How heavy a positive particle must be to bind to (d, K⁻)

Particle 1 is d with mass 3.799, and particle 3 is K⁻ with mass 1, in units of the kaon's mass. Particle 2 has particle 1's charge and a mass m ≤ 3.799. All are nonrelativistic point charges in continuous space, and with ħ = e = 1,
H = p₁²/7.598 + p₂²/(2m) + p₃²/2 − 1/r₁ − 1/r₂ + 1/r₁₂,
where r₁ and r₂ are measured from particle 3 and p₃ = −p₁ − p₂. H has a level below the 1s energy of (d, K⁻) exactly when m exceeds a critical mass m*. Enclose m*.

Bounds are rounded outwards (lower ones down, upper ones up), with the k from which M ≥ 0 rounded up and each k at which ⟨M⟩ = 0 down. The bounds on m* and their gap come from the printed numbers.

Scaling. The pair's reduced mass is 0.791623. In its Bohr units, with k = 0.791623/m, binding means that M = 0.208377p₁²/2 + k p₂²/2 + 0.791623p₃²/2 − 1/r₁ − 1/r₂ + 1/r₁₂ + ½ has a negative level.

No binding. M is linear in the inverse masses, so it is 0.208377 times a system with particle 3 fixed plus 0.791623 times one with particle 1 fixed, and k can be shared out between them. In the first, Cauchy–Schwarz gives 1/r₁₂ ≥ Π/d(r₂), where Π projects on particle 1's 1s state, in which r₁₂ has the mean d(r) = r + 1/r − (1/r + ½)exp(−2r). The zero-energy solution in 1/d − 1/r has no node at k = 1.58, and outside Π the energy is at least ⅜ − 1/3.16 > 0. In the second, particle 3's energy is at least the certified H₂⁺ curve, in which the zero-energy solution has no node at k = 1.39. So M ≥ 0 from k = 0.208377 × 1.58 + 0.791623 × 1.39 ≤ 1.43 on, and m* ≥ 0.553.

Binding. A trial function has ⟨M⟩ < 0 for every k below the one at which ⟨M⟩ vanishes, and the largest such k is a generalized eigenvalue. That proves binding only if k ≥ 0.208377, since for m > 3.799 the pair (2, 3) would set the threshold. The functions are
ψ = P(Ω) exp(−r₁ − 0.63r₁₂) + P(Ω) exp(−0.8r₂ − 0.96r₁₂) + P(Ω − 1) exp(−r₁ − 0.031r₁₂),
where each P(n) is any polynomial of degree n in r₁, r₂, r₁₂ (absent for n < 0).
Ω | terms | ⟨M⟩ = 0 at k | m* ≤ | ⟨r₁⟩ | ⟨r₂⟩ | seconds
0 | 2 | −0.5706 | none | 2.69 | 2.12 | 0.01
1 | 9 | 0.2404 | 3.293 | 1.51 | 46.3 | 0.01
2 | 24 | 0.4666 | 1.697 | 1.51 | 35.9 | 0.03
3 | 50 | 0.5030 | 1.574 | 1.51 | 72.5 | 0.09
4 | 90 | 0.5075 | 1.560 | 1.51 | 77.4 | 0.3
5 | 147 | 0.5095 | 1.554 | 1.51 | 101 | 0.9
6 | 224 | 0.5099 | 1.553 | 1.51 | 115 | 2
7 | 324 | 0.5104 | 1.551 | 1.51 | 134 | 5
The mean distances are the trial function's. At Ω = 5, leaving out exp(−0.8r₂ − 0.96r₁₂) gives k = 0.5062 and leaving out exp(−r₁ − 0.031r₁₂) gives k = 0.4593.

So 0.553 ≤ m* ≤ 1.551, a gap of 64% of the upper end. For some real particles:
particle 2 | m | k | verdict
e⁺ | 0.001035 | 765 | doesn't bind
μ⁺ | 0.214 | 3.70 | doesn't bind
π⁺ | 0.2827 | 2.80 | doesn't bind
K⁺ | 1 | 0.792 | undecided
p | 1.901 | 0.416 | binds
τ⁺ | 3.599 | 0.220 | binds
d | 3.799 | 0.208 | binds